Handy–Bessis bounds for a linear rotor in the potential 8 cos θ + 2 cos⁴θ, with M = 0

A linear rigid rotor at an angle θ to a field has H = J² + V, with V = 8 cos θ + 2 cos⁴θ, in units of its rotational constant. Its angular momentum about the field is M = 0, and J is not truncated. Bound the lowest level of this sector, E₀.

Bounds, including derived ones, are rounded outwards (lower ones down, upper ones up). Widths and widening factors come from the printed numbers.

Let z = cos θ, with a prime for d/dz. The lowest state has no node, so μₜ = ∫zᵗψ dz are the moments of a positive measure. For a test function h, (H − E)h = R with
  R = (z² − 1)h″ + 2zh′ + (2z⁴ + 8z − E)h.
At E = E₀, ∫Rψ dz = 0. Taking h = zᵗ gives
  2μₜ₊₄ + 8μₜ₊₁ + [t(t + 1) − E]μₜ − t(t − 1)μₜ₋₂ = 0
With μ₀ = 1, in terms of E, μ₁, μ₂ and μ₃,
  μ₄ = 0.5E − 4μ₁
  μ₅ = −μ₁ + 0.5Eμ₁ − 4μ₂
  μ₆ = 1 − 3μ₂ + 0.5Eμ₂ − 4μ₃
  μ₇ = −2E + 19μ₁ − 6μ₃ + 0.5Eμ₃

Their Hankel matrix must be positive, also when weighted by 1 − z². For instance,
  μ₂μ₄ − μ₃² = 0.5Eμ₂ − 4μ₁μ₂ − μ₃² ≥ 0
  μ₄μ₆ − μ₅² = 0.5E − 4μ₁ − 1.5Eμ₂ + 0.25E²μ₂ − 2Eμ₃ − μ₁² + Eμ₁² − 0.25E²μ₁² + 4μ₁μ₂ + 2Eμ₁μ₂ + 16μ₁μ₃ − 16μ₂² ≥ 0
Where that fails, some h has R > 0, which the integral above forbids at E₀. At E = −3.9,
  h = z² − z + 0.58
  h′ = 2z − 1
  h″ = 2
  R = 2z⁶ − 2z⁵ + 1.16z⁴ + 8z³ + 1.9z² − 1.26z + 0.262
R is positive for −1 < z < 1, with minimum 0.035 at z ≈ −0.830. As h > 0 too, the local energy E + R/h exceeds E, and E₀ > −3.9 (Barta).
At E = −3.8,
  h = −z⁴ − 10z³ + 40z² − 45z + 21.8
  h′ = −4z³ − 30z² + 80z − 45
  h″ = −12z² − 60z + 80
  R = −2z⁸ − 20z⁷ + 80z⁶ − 98z⁵ − 60.2z⁴ + 162z³ + 44z² − 26.6z + 2.84
R is positive for −1 < z < 1, with minimum 0.049 at z ≈ −0.736. Also h > 0, so E₀ > −3.8.
At E = −3,
  h = −z² + 1.3z − 0.1
  h′ = −2z + 1.3
  h″ = −2
  R = −2z⁶ + 2.6z⁵ − 0.2z⁴ − 8z³ + 1.4z² + 5.7z + 1.7
R is positive for −1 < z < 1, with minimum 0.070 at z ≈ −0.475. Here h changes sign at z ≈ 0.0821. Kept only where h < 0, so that hR < 0, the test function is a trial state of energy below E, so E₀ < −3.
At E = −3.5,
  h = z⁴ + 2z³ − 5z² + 6z − 2.5
  h′ = 4z³ + 6z² − 10z + 6
  h″ = 12z² + 12z − 10
  R = 2z⁸ + 4z⁷ − 10z⁶ + 20z⁵ + 34.5z⁴ − 9z³ − 11.5z² + z + 1.25
R is positive for −1 < z < 1, with minimum 0.22 at z ≈ −0.410. Here h changes sign at z ≈ 0.645, so E₀ < −3.5.
The table has the best bounds found as more moments are used, each with an exactly checked h. Diagonalization guides the search for E. The interval's width is relative to the first excitation energy in this sector, E₁ − E₀ ≈ 6.35.

moments up to | matrix size | E₀ | width | seconds
z⁴ | 3 | [−6.1, 10.1] | 2.6 | 0.02
z⁶ | 4 | [−3.86, −3.1] | 0.12 | 0.02
z⁸ | 5 | [−3.76, −3.54] | 0.035 | 0.02
z¹⁰ | 6 | [−3.6567, −3.6529] | 6.0×10⁻⁴ | 0.03
z¹² | 7 | [−3.65496, −3.65419] | 1.2×10⁻⁴ | 0.03
z¹⁴ | 8 | [−3.6545722, −3.6545636] | 1.4×10⁻⁶ | 0.05
z¹⁶ | 9 | [−3.6545688, −3.6545677] | 1.7×10⁻⁷ | 0.05

With moments up to z⁸: leaving out the matrix weighted by 1 − z² widens the interval to [−3.82, −3.30], by a factor of 2.4.

E₀ is concave in the coefficient of z⁴ in V, with slope ⟨z⁴⟩. The same method gives E₀ ≥ −3.8621017 at 1.5 and E₀ ≥ −3.4530499 at 2.5. The chords to E₀ ≤ −3.6545677 at 2 put ⟨z⁴⟩ in [0.403, 0.416], and diagonalization gives 0.409.

Let E* be the lowest level for M = 1. With test functions (1 − z²)^(1/2) h,
  R = (z² − 1)h″ + 4zh′ + (2z⁴ + 8z + 2 − E)h
  2μₜ₊₄ + 8μₜ₊₁ + [(t + 1)(t + 2) − E]μₜ − t(t − 1)μₜ₋₂ = 0
  μ₄ = −1 + 0.5E − 4μ₁
  μ₅ = −3μ₁ + 0.5Eμ₁ − 4μ₂
  μ₆ = 1 − 6μ₂ + 0.5Eμ₂ − 4μ₃
At E = −0.4,
  h = z² − 1.3z + 0.94
  h′ = 2z − 1.3
  h″ = 2
  R = 2z⁶ − 2.6z⁵ + 1.88z⁴ + 8z³ + 2z² − 0.8z + 0.256
R is positive for −1 < z < 1, with minimum 0.17 at z ≈ −0.728. Also h > 0, so E* > −0.4.
At E = 0.06,
  h = z⁴ + 1.4z³ − 6z² + 9.5z − 5.6
  h′ = 4z³ + 4.2z² − 12z + 9.5
  h″ = 12z² + 8.4z − 12
  R = 2z⁸ + 2.8z⁷ − 12z⁶ + 27z⁵ + 29.94z⁴ − 20.084z³ − 7.64z² + 3.23z + 1.136
R is positive for −1 < z < 1, with minimum 0.19 at z ≈ −0.312. Here h changes sign at z ≈ 0.945, so E* < 0.06.
Moments up to z¹⁶ put E* in [−0.09318562, −0.09318510], and E* − E₀ in [3.56138208, 3.56138370].